Closed-form bounds for a C₁₄H₁₄ non-Kekulé diradical with one hexagon in the Hubbard model

The molecule is C₁₄H₁₄, with the SMILES [CH2]c1cccc([CH2])c1C(=C)C=CC=C. Its 14 carbons, numbered in that order, have one π orbital each, and the 14 bonds are 1–2–…–7, 8–9–10, 11–12–13–14, 2–8, 6–8 and 9–11. The Hamiltonian is H = −t Σ hᵢⱼ + U Σ nᵢ↑nᵢ↓, where hᵢⱼ = Σσ (c†ᵢσ cⱼσ + h.c.) hops along a bond. Here t = 1 and U = 8, so energies are in units of t.

We bracket E₀, the lowest energy of this finite lattice model with 14 π electrons, from the bond graph and its spectrum. Working figures are rounded, while bounds come from interval arithmetic.

Bounds are rounded outwards (lower ones down, upper ones up), and working figures to the nearest. Gaps and percentages come from the printed bounds, and a percentage after “at least” is rounded down.

The graph is bipartite, with the eight atoms 1, 3, 5, 7, 8, 10, 11 and 13 on one sublattice and six on the other, so by Lieb's theorem the ground state has spin 1. Its adjacency matrix A has two zero eigenvalues, and the others are ±x, where y = x² solves y⁶ − 14y⁵ + 73y⁴ − 180y³ + 216y² − 112y + 16 = 0. So x = 2.3429, 1.8136, 1.4142 (twice), 1 and 0.4707. Dropping the repulsion gives E₀ ≥ −2Σx ≥ −16.912.

Langer and Mattis's bound splits H − 28 by spin, into two copies of Tσ + 2Σsᵢ(nᵢσ − ½), where Tσ is one spin's hopping and sᵢ = 2nᵢ,−σ − 1 = ±1 is conserved. With s the diagonal matrix of those signs, each is at least −½tr√(A² + 4 − 2(As + sA)). Changing sign on one sublattice reverses only the last term, so by concavity it can be dropped:
E₀ ≥ 28 − tr√(A² + 4) ≈ 28 − 2(3.0805 + 2.6998 + 2×2.4495 + 2.2361 + 2.0546) − 2×2 = −5.9400, and the certified bound is E₀ ≥ −5.941.

Counting closed walks avoids the eigenvalues. From tr A² = 28, Jensen's inequality gives E₀ ≥ 28 − 14√(2 + 4) ≥ −6.293. The graph has 14 bonds, 18 two-bond paths, 22 three-bond paths, four three-armed stars and one 6-cycle, so tr A⁴ = 2×14 + 4×18 = 100 and tr A⁶ = 2×14 + 12×18 + 6×22 + 12×4 + 12×1 = 436. The Gauss rule with these moments of y = x² has nodes at the roots of 77y² − 413y + 276, 0.782415 and 4.581222, with weights 9.512751 and 4.487249. It can only overestimate √(y + 4), whose fourth derivative is negative, so E₀ ≥ −5.949, which recovers 98% of the 0.352 that Jensen lost.

For upper bounds, let the two spins fill the negative levels of −A with opposite staggered potentials ±Δ. At Δ = 3.8, with ω = √(x² + Δ²), each eigenvalue ±x contributes −x²/ω to the hopping energy and Δ/ω to the total staggered moment.

x | eigenvalues | ω | x²/ω | Δ/ω
2.3429 | 2 | 4.4642 | 1.2296 | 0.8512
1.8136 | 2 | 4.2106 | 0.7812 | 0.9025
1.4142 | 4 | 4.0546 | 0.4933 | 0.9372
1.0000 | 2 | 3.9294 | 0.2545 | 0.9671
0.4707 | 2 | 3.8290 | 0.0579 | 0.9924
0.0000 | 2 | 3.8000 | 0.0000 | 1.0000

The hopping energy is −6.6196, and the moment per atom is m = 0.94109. Each atom's double occupancy is (1 − mᵢ²)/4, and uneven moments only lower the total, so this spin-density wave's repulsion is at most 28(1 − m²) ≈ 3.2018, and E₀ ≤ −3.417. A self-consistent unrestricted determinant reaches −3.430, with |n↑ − n↓| = 0.97 (1, 7, 10, 14), 0.94 (3, 4, 5, 11, 12, 13) and 0.91 (2, 6, 8, 9) on the atoms in brackets.

A product of singlets puts the six-electron ground state on the hexagon {2, 3, 4, 5, 6, 8} (at most −2.0481) and the two-electron one on 9–10, 11–12 and 13–14 (4 − √20 = −0.4721 each), and leaves one electron on each of atoms 1 and 7. The other five bonds average to zero, so E₀ ≤ −3.464.

With the product of singlets, −5.941 ≤ E₀ ≤ −3.464, a gap of 72% of that state's binding energy from separate atoms. A matrix-product state of bond dimension 200 reaches −4.472, so at least 40% of that gap is on the upper side. The ground state is also a trial state at any other U′, with energy E₀ + (U′ − 8)D, where D = Σ⟨nᵢ↑nᵢ↓⟩. Langer and Mattis's bound is −9.204 at U′ = 4 and −2.912 at U′ = 18.5, so (−2.912 + 4.472)/10.5 ≤ D ≤ (−4.472 + 9.204)/4. The mean double occupancy D/14 therefore lies between 0.010 and 0.085.